Ground-state phase diagram of the hard-core lattice gas on the centred rectangular lattice

The infinite centred rectangular lattice consists of the integer points (x, y) with x + y even, with metric R² = x² + 2y². Each site has an occupation n = 0 or 1, and H = Σ V nᵢnⱼ − Σ μ nᵢ, counting each pair once, with couplings labelled by symmetry class. No two particles may form a pair of class 1.

class | R² | example | pairs per site
1 | 3 | (0,0) to (1,1) | 2
2 | 4 | (0,0) to (2,0) | 1
3 | 8 | (0,0) to (0,2) | 1
4 | 11 | (0,0) to (3,1) | 2

Bound the ground-state energy per site, E₀, for all real V₂, V₃, V₄ and μ.

With spatial averages θ = ⟨n⟩ and P = ⟨nᵢnⱼ⟩, the energy per site is E = −μθ + V₂P₂ + V₃P₃ + 2V₄P₄. An inequality that holds in every state of a small cluster can be averaged over all the cluster's symmetry images. That makes it a linear constraint on these moments in any configuration, periodic or not. Below, a, b, c, … are the values on a cluster's sites, in order, and brackets give the classes of their pairs.

On the pair a (0,0), b (0,2) [in class 3], L₁ = ⟨b(1−a)⟩ = θ − P₃ ≥ 0.
On the triangle a (−2,0), b (0,0), c (1,1) [bc excluded; ab in class 2; ac in 4], the integer N = b+c−a has ⟨N⟩ = θ and ⟨N²⟩ = 3θ − 2P₂ − 2P₄, so N(N−1) ≥ 0 gives L₂ = θ − P₂ − P₄ ≥ 0.
On a (0,0), b (1,1), c (3,1), d (0,2) [ab, bd excluded; bc in 2; ad in 3; ac, cd in 4], N = a+b−c+d has ⟨N⟩ = 2θ and ⟨N²⟩ = 4θ − 2P₂ + 2P₃ − 4P₄, so N(N−1) ≥ 0 gives L₃ = θ − P₂ + P₃ − 2P₄ ≥ 0.
On the rhombus a (1,−1), b (0,0), c (2,0), d (1,1) [ab, ac, bd, cd excluded; bc in 2; ad in 3], N = a+b+c+d has ⟨N⟩ = 4θ and ⟨N²⟩ = 4θ + 2P₂ + 2P₃, so (N−1)(N−2) ≥ 0 gives L₄ = 1 − 4θ + P₂ + P₃ ≥ 0.
On the parallelogram a (0,0), b (2,0), c (−1,1), d (1,1) [ac, ad, bd excluded; ab, cd in 2; bc in 4], N = a+b+c+d has ⟨N⟩ = 4θ and ⟨N²⟩ = 4θ + 4P₂ + 2P₄, so (N−1)(N−2) ≥ 0 gives L₅ = 1 − 4θ + 2P₂ + P₄ ≥ 0.

These, with the obvious P₂ ≥ 0, P₃ ≥ 0 and P₄ ≥ 0, enclose a polytope with 7 vertices. As E is linear, its least value at a vertex bounds E₀ from below.

vertex | k with Lₖ = 0 | θ | P₂ | P₃ | P₄ | E
I | 1, 2, 3 | 0 | 0 | 0 | 0 | 0
II | 1, 2, 4, 5 | 1/2 | 1/2 | 1/2 | 0 | (V₂ + V₃ − μ)/2
III | 2, 3, 4 | 1/3 | 1/3 | 0 | 0 | (V₂ − μ)/3
IV | 1, 2, 3, 4, 5 | 1/3 | 0 | 1/3 | 1/3 | (V₃ + 2V₄ − μ)/3
V | 1, 5 | 1/4 | 0 | 1/4 | 0 | (V₃ − μ)/4
VI | 3, 4 | 1/4 | 0 | 0 | 1/8 | (V₄ − μ)/4
VII | 4, 5 | 1/4 | 0 | 0 | 0 | −μ/4

Periodic structures realize these:
I: the empty lattice.
II: particles only where x ≡ 0 mod 2 (2-site cell).
III: particles only where y ≡ 0 mod 3 (3-site cell).
IV: particles only where x ≡ 0 mod 3 (3-site cell).
V: particles only where x ≡ 0 mod 4 (4-site cell).
VI: particles only where 3x − y ≡ 0 mod 8 (4-site cell).
VII: particles only at (0,0), with periods (2,2), (2,−2) (4-site cell).

As all 7 are realized, the bound is always exact. A realized vertex is a ground state wherever no adjacent vertex (in brackets) is lower, for example:
V: μ ≥ V₃ (I), 2V₂ + V₃ ≥ μ (II), V₃ + 8V₄ ≥ μ (IV), V₃ ≤ 0 (VII).
VI: μ ≥ V₄ (I), 4V₂ ≥ 3V₄ + μ (III), 4V₃ + 5V₄ ≥ μ (IV), V₄ ≤ 0 (VII).
VII: μ ≥ 0 (I), 2V₂ + 2V₃ ≥ μ (II), 4V₂ ≥ μ (III), 4V₃ + 8V₄ ≥ μ (IV), V₃ ≥ 0 (V), V₄ ≥ 0 (VI).

The last table starts from the box in which each moment has its own range, and admits the Lₖ by cluster size. It counts the region's vertices and those that a structure realizes. The searches whose results were kept took 0.01 s, with candidate clusters and inequalities already listed.

inequalities | vertices | realized | relative volume
none | 16 | 1 | 864
up to 2 sites | 12 | 1 | 432
up to 3 sites | 7 | 1 | 108
up to 4 sites | 7 | 7 | 1.00